Completing the square for He₂H₂⁵⁺ as a disphenoid

Nuclei 1,2 (charge 1) are at height z = 0.72, 0.6 from the z axis, at azimuths 0° and 180°; nuclei 3,4 (charge 2) are at height z = −0.72, 0.6 from the z axis, at azimuths 90° and 270°. They are held fixed. An electron in ℝ³, at distances r₁, …, r₄ from them, has H = −½Δ − 1/r₁ − 1/r₂ − 2/r₃ − 2/r₄ in atomic units. We bound its ground energy E from below by an inequality that holds point by point.

Bounds are rounded outwards (lower ones down, upper ones up). Gaps, and the percentages of them closed, come from the printed numbers.

For any real vector field F, ‖∇ψ + Fψ‖² ≥ 0 shows that E is at least the infimum of W = V + ½div F − ½|F|², V being H's potential. With unit vectors uᵢ pointing away from the nuclei, div uᵢ = 2/rᵢ. So F = u₁ + u₂ + 2u₃ + 2u₄ cancels V exactly, but reaches |F| = 6 far away and proves only E ≥ −18.

The point group C₂v makes the sites within {1,2} and {3,4} equivalent. The distances are
site | to 1 | to 2 | to 3 | to 4
1 | 0 | 1.2 | 1.67 | 1.67
3 | 1.67 | 1.67 | 0 | 1.2

Keep those cusps but let F = Σ fᵢuᵢ weaken with tᵢ = rᵢ/(rᵢ + 1.2). Then V + ½div F = Σ [(fᵢ − Zᵢ)/rᵢ + ½uᵢ·∇fᵢ], Zᵢ being the charges. Tuning the coefficients, and then searching among round ones nearby, gives
f₁ = 1 − 2.1t₁ − 2.4t₁² + 2.5t₁t₂ + 0.7t₁(t₃+t₄),
f₃ = 2 − 2.6t₃ − 4.3t₃² + 1.1t₃(t₁+t₂) + 3.9t₃t₄,
and the others by symmetry. Far away every t is 1, so Σ fᵢ = 2×0.4 + 2×1.2 = 3.2 and W = −5.12. At some nearer points, in floating point, with W from the two rounded columns before it:
point | all tᵢ | all fᵢ | V + ½div F | ½F² | W
centroid | 0.44 0.44 0.44 0.44 | 0.37 0.37 1.21 1.21 | −4.782 | 0.830 | −5.612
midway 1–2 | 0.33 0.33 0.57 0.57 | 0.57 0.57 0.82 0.82 | −4.479 | 1.138 | −5.617
midway 3–4 | 0.57 0.57 0.33 0.33 | 0.11 0.11 1.50 1.50 | −4.668 | 0.020 | −4.688
midway 1–3 | 0.41 0.50 0.41 0.50 | 0.51 0.19 1.42 0.93 | −4.320 | 1.101 | −5.421
1.2 beyond 1, seen from the centroid | 0.50 0.64 0.70 0.70 | 0.65 0.09 0.87 0.87 | −1.561 | 2.889 | −4.450
At a nucleus W stays finite, but can depend on the direction of approach: −4.64 ± 0.84 at 1 and −4.69 ± 0.45 at 3. The lowest value that a search finds is −5.635, at the distances 1.3, 1.3, 0.44, 1.2 from the nuclei. Points prove nothing between them, so interval arithmetic covers space, up to symmetry, with about 50000 boxes, and proves W ≥ −5.64 in all of them and beyond. Hence E ≥ −5.64.

W is concave in the coefficients, so tuning them is a convex problem. The proved floors below come from unrounded coefficients, tuned with a penalty on their size and a margin far away to spare boxes; the last column is the optimum without those, on sample points and uncertified. If ten million boxes give no proof, the penalty is raised, and the table counts only the last try. Gaps are measured from the top of −5.3425 ≤ E ≤ −5.3336, which 15 Sturmian shells give in 1.7 s.
terms in fᵢ | coefficients | E ≥ | gap/(−E) | boxes | time | optimum
tᵢ | 2 | −9.39 | 76% | 2000 | 0.4 s | −9.35
up to tᵢ² | 4 | −7.87 | 48% | 4000 | 0.3 s | −7.77
up to tᵢ⁴ | 8 | −6.25 | 17% | 40000 | 0.5 s | −6.22
up to tᵢ², tᵢtⱼ | 8 | −5.64 | 5.7% | 50000 | 0.8 s | −5.62
up to tᵢ³, tᵢtⱼ | 10 | −5.59 | 4.8% | 60000 | 1.4 s | −5.58
up to tᵢ⁴, tᵢtⱼ, tᵢ²tⱼ, tᵢtⱼ² | 20 | −5.405 | 1.3% | 1000000 | 5.4 s | −5.404

From the optimum −7.77, two more powers of tᵢ close 64% of the gap, and the products tᵢtⱼ instead close 88%. In the second row, 56% of the optimum's Lagrange multipliers sit within 0.06 of {3,4}, where W swings over −5.40 ± 2.32 with the direction. With the products that swing is ± 0.49. Leaving out one product and its symmetric partners lowers the optimum −5.62 to −6.20 for t₃t₄ (1.2 apart), −6.04 for t₁t₃ (1.67 apart) and −5.69 for t₁t₂ (1.2 apart).